The magnetization curve of the spin-(½, 3/2, ½) Heisenberg three-leg ladder

Each cell n ∈ ℤ has spins aₙ, bₙ and cₙ of lengths ½, 3/2 and ½ (ħ = 1), and

H = H₀ − h Sᶻ_total, with H₀ = Σₙ [aₙ·aₙ₊₁ + bₙ·bₙ₊₁ + cₙ·cₙ₊₁ + 0.5 (aₙ·bₙ + bₙ·cₙ)].

Bound M, the ground state's Sᶻ per cell, for h ≥ 0.

Bounds on energies, M and h are rounded outwards (lower ones down, upper ones up). Widths come from the printed bounds.

Let e(h) be the ground-state energy per cell. At h = 4.2, the translates of

K = a₁·a₂ + b₁·b₂ + c₁·c₂ + 0.25 a₁·b₁ + 0.25 a₂·b₂ + 0.25 b₁·c₁ + 0.25 b₂·c₂ − 2.1 aᶻ₁ − 2.1 aᶻ₂ − 2.1 bᶻ₁ − 2.1 bᶻ₂ − 2.1 cᶻ₁ − 2.1 cᶻ₂

add up to H. The lowest sectors of K begin at −7.860 for total Sᶻ = 2 (32 states), −8.438 for 3 (17), −8.199 for 4 (6) and −7 for 5 (1). So e(4.2) ≥ −8.438.

Below, L ≤ e comes in the same way from clusters of up to nine spins, with optimized weights. These are separate certificates, which are not printed, and L(4.2) = −8.164 improves on the bound from K. A matrix-product state with ⟨H₀⟩ ≤ ε and magnetization m (both rounded safely) gives e ≤ U = ε − hm, rounded up. Reversing all spins shows that M ≥ 0 for h > 0. A ground state at h is a trial state at h′, so (h′ − h)M ≤ U(h) − L(h′), and the best h′ on each side gives the last column. A cluster certificate proves M = 2.5 for h > 6.598.

h | ε | m | U | L | proved M
0 | −4.2646 | 0 | −4.2646 | −4.522 | within ±0.44
0.6 | −4.198 | 0.2124 | −4.3254 | −4.582 | 0 to 0.67
1.2 | −3.9664 | 0.4682 | −4.5282 | −4.781 | 0.005 to 0.93
1.8 | −3.5421 | 0.7502 | −4.8924 | −5.124 | 0.25 to 1.21
2.4 | −2.9147 | 1.0489 | −5.432 | −5.636 | 0.54 to 1.49
3 | −2.1703 | 1.3255 | −6.1468 | −6.338 | 0.85 to 1.69
3.6 | −1.4308 | 1.5503 | −7.0118 | −7.212 | 1.14 to 1.88
4.2 | −0.6945 | 1.7394 | −7.9999 | −8.164 | 1.38 to 2.01
4.8 | 0.0846 | 1.9127 | −9.0963 | −9.263 | 1.57 to 2.17
5.4 | 0.9426 | 2.0809 | −10.2942 | −10.4 | 1.77 to 2.26
6 | 1.8966 | 2.2483 | −11.5932 | −11.7 | 1.98 to 2.35
6.6 | 3.5 | 2.5 | −13 | −13 | 2.5

The trial magnetization rises at every step of this grid until it saturates.

At h = 3, the rows 1.8 and 4.2 give (−5.124 + 6.1468)/1.2 ≤ M ≤ (−6.1468 + 8.164)/1.2. That interval depends on the cluster (a run of sites in the order a₁, b₁, c₁, a₂, …) as follows.

best of up to three clusters of each length, by the sum of both L | L(1.8) | L(4.2) | M(3) | width, as a part of saturation | time
a₁…c₂ | −5.666 | −8.438 | 0.40 to 1.91 | 60% | 0.1 s
b₁…b₃ | −5.248 | −8.175 | 0.74 to 1.70 | 38% | 0.5 s
a₁…b₃ | −5.185 | −8.169 | 0.80 to 1.69 | 36% | 1 s
first table (up to 9 spins) | −5.124 | −8.164 | 0.85 to 1.69 | 34% | 3 s

The rounded table can't prove an exactly flat plateau, but it limits how wide one can be. A state of magnetization M has ⟨H₀⟩ ≥ L + hM for every row of the first table. To be a ground state it must lie at or below every trial energy, which is possible only between the fields listed here for chosen values of M.

M | ⟨H₀⟩ ≥ | lowest h | highest h
1/2 | −4.181 | (−4.181 + 4.2646)/0.5 ≥ 0.16 | (−2.9147 + 4.181)/(1.0489 − 0.5) ≤ 2.31
3/2 | −1.812 | (−1.812 + 2.9147)/(1.5 − 1.0489) ≥ 2.44 | (0.0846 + 1.812)/(1.9127 − 1.5) ≤ 4.60